Order of two Bloch levels at A in a hexagonal lattice with space group P312

A particle in the infinite continuum has H = −∇² + V, with

V = 0.2 C₁ + 0.1 C₂
C₁ = sin x − sin y − sin(x − y)
C₂ = cos(2x − y − z) + cos(x − 2y + z) + cos(x + y + z)

The coordinates are the phases bᵢ·r of the cell's reciprocal basis, so ∇² = ∂x² + ∂x∂y + ∂y² + 0.5∂z², with energies in units of ħ²b₁²/2m. Reciprocal vectors G = (h, j, l) have integer entries, and |G|² = h² + hj + j² + 0.5l².

At Bloch vector k = (0, 0, 1/2), sector A is even under (x, y, z) → (−x + y, −x, z), and odd under (−x + y, y, −z). Sector B is even under (−x + y, −x, z) and (−y, −x, −z). Bound their lowest levels, E_A and E_B, and Δ = E_B − E_A.

Bounds are rounded outwards (lower ones down, upper ones up), and each term in a sum's upper bound is rounded up. Percentages and bounds on Δ come from the printed numbers.

Term by term V ≥ −(0.2×3 + 0.1×3) = −0.9, and subdividing the cell proves V ≥ v = −0.82.

Sector A has symmetrized waves of kinetic energy 0.125, 1.125, 1.125, …, of which four are needed.

function | kinetic energy t | mean square
f₁ = sin(z/2) | 0.125 | 1/2
f₂ = [sin x − sin y − sin(x − y)] sin(z/2) | 1.125 | 3/4
f₃ = sin(2x − y − z/2) − sin(x − 2y + z/2) − sin(x + y + z/2) | 3.125 | 3/2
f₄ = sin(2x − y − 3z/2) − sin(x − 2y + 3z/2) − sin(x + y + 3z/2) | 4.125 | 3/2

C₁f₁ = f₂
C₂f₁ = (1/2) f₃ − (1/2) f₄
Vf₁ = 0.2 f₂ + 0.05 f₃ − 0.05 f₄

So f₁ has energy θ = 0.125, and squared couplings (after normalization) w₂ = 0.2²×(3/2) = 0.06, w₃ = 0.05²×3 = 0.0075 and w₄ = 0.05²×3 = 0.0075. W = V − v is nonnegative with mean 0.82 in f₁, so Cauchy–Schwarz gives W ≥ |Wf₁⟩⟨Wf₁|/⟨f₁, Wf₁⟩ (Aronszajn). This rank-one term lifts the lowest level of −∇² + v from −0.695 to at least E, for any E between that and the next level, 0.305, at which Σ w/(t + v − E) ≤ 0.82²/(E + 0.695) − 0.82. At E = −0.03 the left side is 0.06/0.335 + 0.0075/2.335 + 0.0075/3.335 ≤ 0.180 + 0.004 + 0.003 = 0.187 and the right is at least 0.191, so E_A ≥ −0.03. V averages −0.05 in f₂, so f₁ + u f₂ has energy (0.125 + 0.6 u + 1.6125 u²)/(1 + 1.5 u²), and u = −0.2 gives E_A ≤ 0.07.

Sector B starts at t = 0.125, 1.125, 1.125, …, of which four are needed.

function | t | mean square
g₁ = cos(z/2) | 0.125 | 1/2
g₂ = [sin x − sin y − sin(x − y)] cos(z/2) | 1.125 | 3/4
g₃ = cos(2x − y − z/2) + cos(x − 2y + z/2) + cos(x + y + z/2) | 3.125 | 3/2
g₄ = cos(2x − y − 3z/2) + cos(x − 2y + 3z/2) + cos(x + y + 3z/2) | 4.125 | 3/2

C₁g₁ = g₂
C₂g₁ = (1/2) g₃ + (1/2) g₄
Vg₁ = 0.2 g₂ + 0.05 g₃ + 0.05 g₄

Here θ = 0.125, and w₂ = 0.2²×(3/2) = 0.06, w₃ = 0.05²×3 = 0.0075 and w₄ = 0.05²×3 = 0.0075. Now W has mean 0.82, and E = −0.03 lies between −0.695 and 0.305. The sum is 0.06/0.335 + 0.0075/2.335 + 0.0075/3.335 ≤ 0.180 + 0.004 + 0.003 = 0.187, against 0.82²/0.665 − 0.82 ≥ 0.191, so E_B ≥ −0.03. V averages 0.05 in g₂, so g₁ + u g₂ has energy (0.125 + 0.6 u + 1.7625 u²)/(1 + 1.5 u²), and u = −0.18 gives E_B ≤ 0.08.

So far −0.1 ≤ Δ ≤ 0.11, which leaves the order open. Now let P project on a sector's n functions of least kinetic energy, listed above or not. Ritz's upper bound ignores the rest. Schur's lower bound keeps the couplings to them, but lowers V to −0.82 among them. Aronszajn's lowers W = V + 0.82 ≥ 0 to WP(PWP)⁻¹PW, and also bounds the second level, which Temple's inequality needs.

sector | n | Ritz (upper) | Schur | Aronszajn | Temple | (upper − best lower)/splitting | time
A | 1 | 0.13 | −0.05 | −0.03 | −0.30 | 1652% | 4 ms
A | 4 | 0.0633 | 0.0537 | 0.0541 | 0.0341 | 95% | 4 ms
A | 9 | 0.0582 | 0.0554 | 0.0554 | 0.0470 | 29% | 4 ms
A | 20 | 0.056024 | 0.055924 | 0.055925 | 0.055231 | 1.0% | 5 ms
A | 45 | 0.05593464 | 0.05593394 | 0.05593395 | 0.05592435 | 0.0071% | 8 ms
A | 106 | 0.05593399 | 0.05593398 | 0.05593398 | 0.05593393 | 0.00010% | 23 ms
B | 1 | 0.13 | −0.05 | −0.03 | −0.30 | 1652% | 3 ms
B | 4 | 0.0690 | 0.0647 | 0.0647 | 0.0555 | 44% | 3 ms
B | 9 | 0.0677 | 0.0651 | 0.0651 | 0.0587 | 27% | 4 ms
B | 20 | 0.065673 | 0.065613 | 0.065614 | 0.065246 | 0.61% | 4 ms
B | 45 | 0.06562028 | 0.06562006 | 0.06562006 | 0.06561742 | 0.0023% | 8 ms
B | 106 | 0.06562009 | 0.06562007 | 0.06562007 | 0.06562005 | 0.00021% | 21 ms

Hence 0.00968608 ≤ Δ ≤ 0.00968611, and A is lower. Among all the levels at this k (uncertified), E_A is band 1 and E_B is band 2.

First-order perturbation theory gives Δ = 0, missing the splitting. Second order gives 0.125 − 0.06/1 − 0.0075/3 − 0.0075/4 ≈ 0.0606 for A, which is provably too high, by about 48% of |Δ|. For B it gives 0.125 − 0.06/1 − 0.0075/3 − 0.0075/4 ≈ 0.0606, which is provably too low, by about 52% of |Δ|.

Against E_B ≈ 0.065620, at n = 9 the Ritz value, 0.067623, is 0.002003 too high and the Schur bound, 0.065149, is 0.000471 too low. The omitted part of the state has mean kinetic energy 4.2 and mean potential −0.06 (uncertified), where the bound assumes −0.82. Giving every omitted function the least of their kinetic energies, 4.125, makes the Schur bound 0.065089, which multiplies its error by 1.1. Using the floor −0.9 instead makes the Schur bound 0.065087, which multiplies its error by 1.1.